Bose–Hubbard model on the three-dimensional Lieb lattice at filling 1/2

Each site of the infinite three-dimensional Lieb lattice (A sites at the corners of cubes and B sites on their edges) holds any number of bosons, n = b†b. An A site (1/4 of all) has 6 neighbours, and a B site has 2 neighbours.
H = −Σ_⟨ij⟩ K_ij + Σ u_i, with K_ij = b_i†b_j + h.c. and u = 8n(n − 1), to which B sites add −8n.
Bound e, the lowest energy per site at mean density ⟨n⟩ = 1/2.

Bounds and percentage ranges are rounded outwards (lower ends down, upper ends up). Gaps and other percentages come from the printed numbers.

Anderson's bound writes H as a sum of overlapping cluster Hamiltonians h, each at least its lowest level. A chemical potential handles the density: replacing u by v = u + 9.29n shifts e by 4.645. Each h conserves N = Σ n, so small N can be diagonalized (levels at or near the minimum are rounded down, to certified floors). For the tail of large N, h is bounded by a sum of one-site floors, since ±K_ij ≤ n_i + n_j.
A bond, from A to B, has h = −K₁₂ + (1/6)v₁ + ½v₂. On |0, 2⟩, |1, 1⟩, |2, 0⟩ it is [9.29, −√2, 0; −√2, 329/150, −√2; 0, −√2, 1729/300]. For N = 0…2 the lowest levels are 0, −0.0007, 1.472. For whole n the floor is (4/3)n² − 0.785n ≥ 0.6n − 31/600 on A and 4n² − 4.355n ≥ 0.6n − 0.955 on B, so h ≥ 0.6N − 151/150, which is at least 0.1933 from N = 2 on. So e ≥ −4.645 + 3/2 × (−0.0007) ≥ −4.647.

For the star of bonds around an A site, let h be u + 8.11n at the centre, plus the mean of 3u + 24.33n − 6K over its 6 neighbours. For N = 0…7 the lowest levels are 0, −0.631, −1.048, −1.26, −1.262, −1.034, −0.528, 4.312. For whole n the floor is 8n² − 5.89n ≥ 4n − 1.89 on the centre and 4n² − 4.945n ≥ 4n − 4.945 on each of 6 tips, so h ≥ 4N − 31.56, which is at least 0.44 from N = 8 on. The stars add up to H with u replaced by u + 8.11n, so e ≥ −4.055 + 1/4 × (−1.262) ≥ −4.371.

Trial states bound e from above. The best Gutzwiller product of one-site states that was found has probabilities P(0), P(1), … ≈ 0.866, 0.131, 0.003, <0.001, … with |⟨b⟩| = 0.36 on A, and 0.381, 0.616, 0.003, <0.001, … with |⟨b⟩| = 0.54 on B. From its unrounded amplitudes, on-site energy −3.6867 and hopping −0.5892 give e ≤ −4.275. Products of clusters of 2 and 1 sites, holding 1/6 of the bonds, give −4.284. Those of 4 sites, holding 1/2 of the bonds, give −4.302.

In the table, a cluster's bonds first have equal weights within a class, each with its share of its ends. Then each u, n and bond gets its own weight. The chemical potential is optimized for every entry. Sectors up to the listed N (lower for a row's smaller clusters) are certified one by one, on symmetric states, which hold the lowest level by Perron–Frobenius. A double star is a bond and every bond that touches it. An asterisk means that the tail's floor is reached, so a higher N could do better. Gaps from the reweighted bounds to −4.302 are relative to T = 0.617, the size of the hopping energy in the cluster product.
clusters | sites | N ≤ | states in the largest sector | e ≥ (equal) | e ≥ (reweighted) | gap | seconds
bonds | 2 | 24 | 25 | −4.646 | −4.646 | 56% | 0.1
stars | 7, 3 | 9 | 90 | −4.445 | −4.371 | 11% | 0.3
double stars | 8 | 12 | 2334 | −4.398 | −4.371* | 11% | 2

For the double stars, leaving the weights of n, of u or of the bonds unoptimized gives −4.384, −4.374 or −4.393. With all weights free, also making equivalent sites agree on every P(n) up to n = 4 adds nothing visible. Thus −4.371 ≤ e ≤ −4.302, and the Gutzwiller bound is too high by 4.3% to 16% of T.

With the hopping scaled by s, using reweighted double stars:
s | e ≥ | Gutzwiller e ≤ | its largest |⟨b⟩|
1/4 | −4.024 | −4.015 | 0.48
1/2 | −4.094 | −4.064 | 0.49
3/4 | −4.211 | −4.149 | 0.51
5/4 | −4.571 | −4.443 | 0.57
3/2 | −4.807 | −4.650 | 0.59
2 | −5.359 | −5.158 | 0.62
As e is concave in s, the true hopping energy at s = 1 is at least (−4.807 + 4.302)/0.5 = −1.01 and at most (−4.302 + 4.094)/0.5 = −0.416.